A moment bootstrap for the extended Hubbard model on the diamond-decorated square lattice at n = 1/5

Spin-½ electrons move on an infinite two-dimensional lattice with sites A, B, C, D and E in each cell. Each cell's bonds, with the far end's cell offset in brackets, are A–B, A–C, A–D, A–E, B–A(1,0), C–A(1,0), D–A(0,1), E–A(0,1). Coordination numbers are 8 for A, and 2 for B, C, D and E.

  H = Σ_bonds [−t T_ij + V n_i n_j] + Σ_sites U d_i,

with T_ij = Σ_σ (c†_iσ c_jσ + h.c.), n_i = n_i↑ + n_i↓ and d_i = n_i↑ n_i↓. Here t = 1, V = 0.5 and U = 12. There are n = 1/5 electrons per site, or 1 per cell, and e is the ground-state energy per site. Which families of operators raise the lower bound on e most?

Bounds on e are rounded outwards (lower ones down, upper ones up), and a tiny safety margin can shift even round values. Gaps and percentages come from the rounded bounds.

For any operators O_a, the matrix ⟨O_a† O_b⟩ is positive semidefinite. The expectation values (moments) of a ground state averaged over the symmetries of H obey this. So the least energy of all symmetric moments that do, and that have the given density, is a lower bound, which a sum of squares certifies. Sites are named by position, so B10 is site B of cell (1,0). The equations of motion
  [c↑(A11), H] = −[c↑(B01) + c↑(C01) + c↑(D10) + c↑(E10) + c↑(B11) + c↑(C11) + c↑(D11) + c↑(E11)] + 12 n↓(A11) c↑(A11) + 0.5 [n(B01) + n(C01) + n(D10) + n(E10) + n(B11) + n(C11) + n(D11) + n(E11)] c↑(A11),
  [c↑(B00), H] = −[c↑(A00) + c↑(A10)] + 12 n↓(B00) c↑(B00) + 0.5 [n(A00) + n(A10)] c↑(B00)
suggest which O to try.

Positive density matrices on single bonds, kept throughout, give e ≥ −0.8001. At that optimum the amplitudes g = ⟨c†_i↑ c_j↑⟩ around site A have Σg² = 8 × 0.125² ≈ 0.125, within Pauli's limit ⟨n↑⟩(1 − ⟨n↑⟩) = 0.250 × 0.750 ≈ 0.188. Operators are taken from windows: those of radius 0 to 2, counted in bonds, around the sites A00 B00 C00 D00 A10 hold 5, 17 and 28 sites. Taking as O every c_i and c†_i in the largest window gives −0.6941. That optimum has Σg² = 8 × 0.1085² ≈ 0.094. The site is empty, spin up, spin down or doubly occupied with probabilities 0.501, 0.2495, 0.2495 and 0, for which Cauchy–Schwarz allows 0.2495(√0.501 + √0)² ≈ 0.125. Adding b_iσ = (2n_i,−σ − 1)c_iσ gives −0.6701. With windows of radius 0, 1 and 2 this bound is −0.8001, −0.6884 and −0.6701.

Upper bounds come from trial states. Uncorrelated sites, filled at random so as to minimize just the on-site terms, have energy 0.032. A Hartree–Fock state in a doubled cell (local spins up to 0.25, hardly any net spin) gives e ≤ −0.5302. Separate strips holding 7/8 of the bonds, in matrix-product states of bond dimension 120, give e ≤ −0.5300. A gap is the distance from a lower bound to −0.5302, relative to the energy 0.032 + 0.5302 = 0.5622 gained over the uncorrelated sites.

Each round now tries every remaining family and keeps the best. One-site operators fill the window of radius 2, and the others that of radius 1, which has 18 bonds. Here a pair i, j is a bond; l is two bonds from i; ñ_i = n_i − 1; S is the spin. Adjoints and all spin components are included. The 4-site ρ is the density matrix of the sites A00 B00 C00 A10. A ground state also has ⟨[H, O]⟩ = 0, which is tried for number-conserving O of low degree whose equation needs no new moments. Trials above a size limit were skipped. Each entry is the rise of the rounded lower bound, in percent of the distance 0.1399 from −0.6701 to the upper bound, and 0 stands for anything under 0.05.
family | new moments at first | round 1 | round 2 | round 3 | round 4 | round 5 | round 6
{n_i, n_i², S_i, c†_i c_j} | 287 | 7.1 | 0.1 | 1.5 | 0.9 | 0.6 | kept
{c_i c_i, c_i c_j} | 101 | 0 | 0 | 0 | 0 | 0 | 0.1
ñ_i c_j | 202 | 16.6 | 6.6 | kept | kept | kept | kept
S_i c_j | 258 | 33.0 | kept | kept | kept | kept | kept
c†_i c_j c_j | 202 | 0 | 1.3 | 1.1 | 0.9 | kept | kept
ñ_i ñ_j | 27 | 0 | 0 | 0 | 0 | 0 | not tried
S_i b_j | 258 | 30.7 | 0.5 | 0.8 | 0.9 | not tried | not tried
S_i c_l | 929 | 7.1 | not tried | not tried | not tried | not tried | not tried
4-site ρ | 288 | 6.4 | 1.5 | 1.9 | kept | kept | kept
⟨[H, O]⟩ = 0 | 0 | no equations | no equations | 0.4 | 0.6 | 0.4 | 0.4
Once ñ_i c_j is in, the gain from {n_i, n_i², S_i, c†_i c_j} grows from 0.1% to 1.5%. Once S_i c_j is in, the gain from c†_i c_j c_j grows from 0% to 1.3%. Most of what S_i b_j offered in round 1 is also supplied by S_i c_j.

In the ladder each row adds to those above it. The last columns are some uncertified means at one optimum. Sums and limits use their unrounded values.
added | moments | largest matrix | seconds for this solve alone | lower bound | gap | d_i on A | T_ij | n_i n_j | S_i·S_j | Σg² | its Cauchy–Schwarz limit
bonds only | 14 | 4 | <0.1 | −0.8001 | 48% | 0.000 | 0.500 | 0.000 | 0.000 | 0.125 | 0.125
c_i | 40 | 28 | <0.1 | −0.6941 | 29% | 0.000 | 0.434 | 0.000 | 0.000 | 0.094 | 0.125
b_i | 100 | 56 | 0.2 | −0.6701 | 25% | 0.0002 | 0.419 | 0.0004 | −0.0003 | 0.088 | 0.129
S_i c_j | 358 | 92 | 0.8 | −0.6240 | 17% | 0.006 | 0.408 | 0.015 | −0.011 | 0.083 | 0.148
ñ_i c_j | 656 | 128 | 2 | −0.6147 | 15% | 0.006 | 0.407 | 0.024 | −0.012 | 0.083 | 0.149
4-site ρ | 901 | 128 | 4 | −0.6120 | 15% | 0.006 | 0.407 | 0.027 | −0.012 | 0.083 | 0.149
c†_i c_j c_j | 1268 | 164 | 6 | −0.6107 | 14% | 0.006 | 0.406 | 0.026 | −0.011 | 0.082 | 0.148
{n_i, n_i², S_i, c†_i c_j} | 1511 | 164 | 9 | −0.6098 | 14% | 0.006 | 0.406 | 0.028 | −0.011 | 0.082 | 0.148
⟨[H, O]⟩ = 0 | 1511 | 164 | 7 | −0.6093 | 14% | 0.006 | 0.407 | 0.029 | −0.011 | 0.083 | 0.150

From the bound −0.6093 after round 6, leaving out c_i costs 0.0289; S_i c_j costs 0.0092; ñ_i c_j costs 0.0047; b_i costs 0.0028; 4-site ρ costs 0.0017; {n_i, n_i², S_i, c†_i c_j} costs 0.0009; c†_i c_j c_j costs 0.0008; ⟨[H, O]⟩ = 0 costs 0.0005.

The gap 0.0791 of the best bound splits among the terms of H by the difference of their uncertified means:
term | coefficient per site | mean in the bound | in the best trial state | part of the gap
d_i on A | 2.4 | 0.00637 | 0.00788 | 0.0036
d_i on B, C, D and E | 9.6 | 0.00040 | 0.00342 | 0.0290
T_ij | −1.6 | 0.40705 | 0.37982 | 0.0436
n_i n_j | 0.8 | 0.02856 | 0.03210 | 0.0028
These approximate parts add up to 0.0790.

Result: −0.6093 ≤ e ≤ −0.5302, a gap of 14%.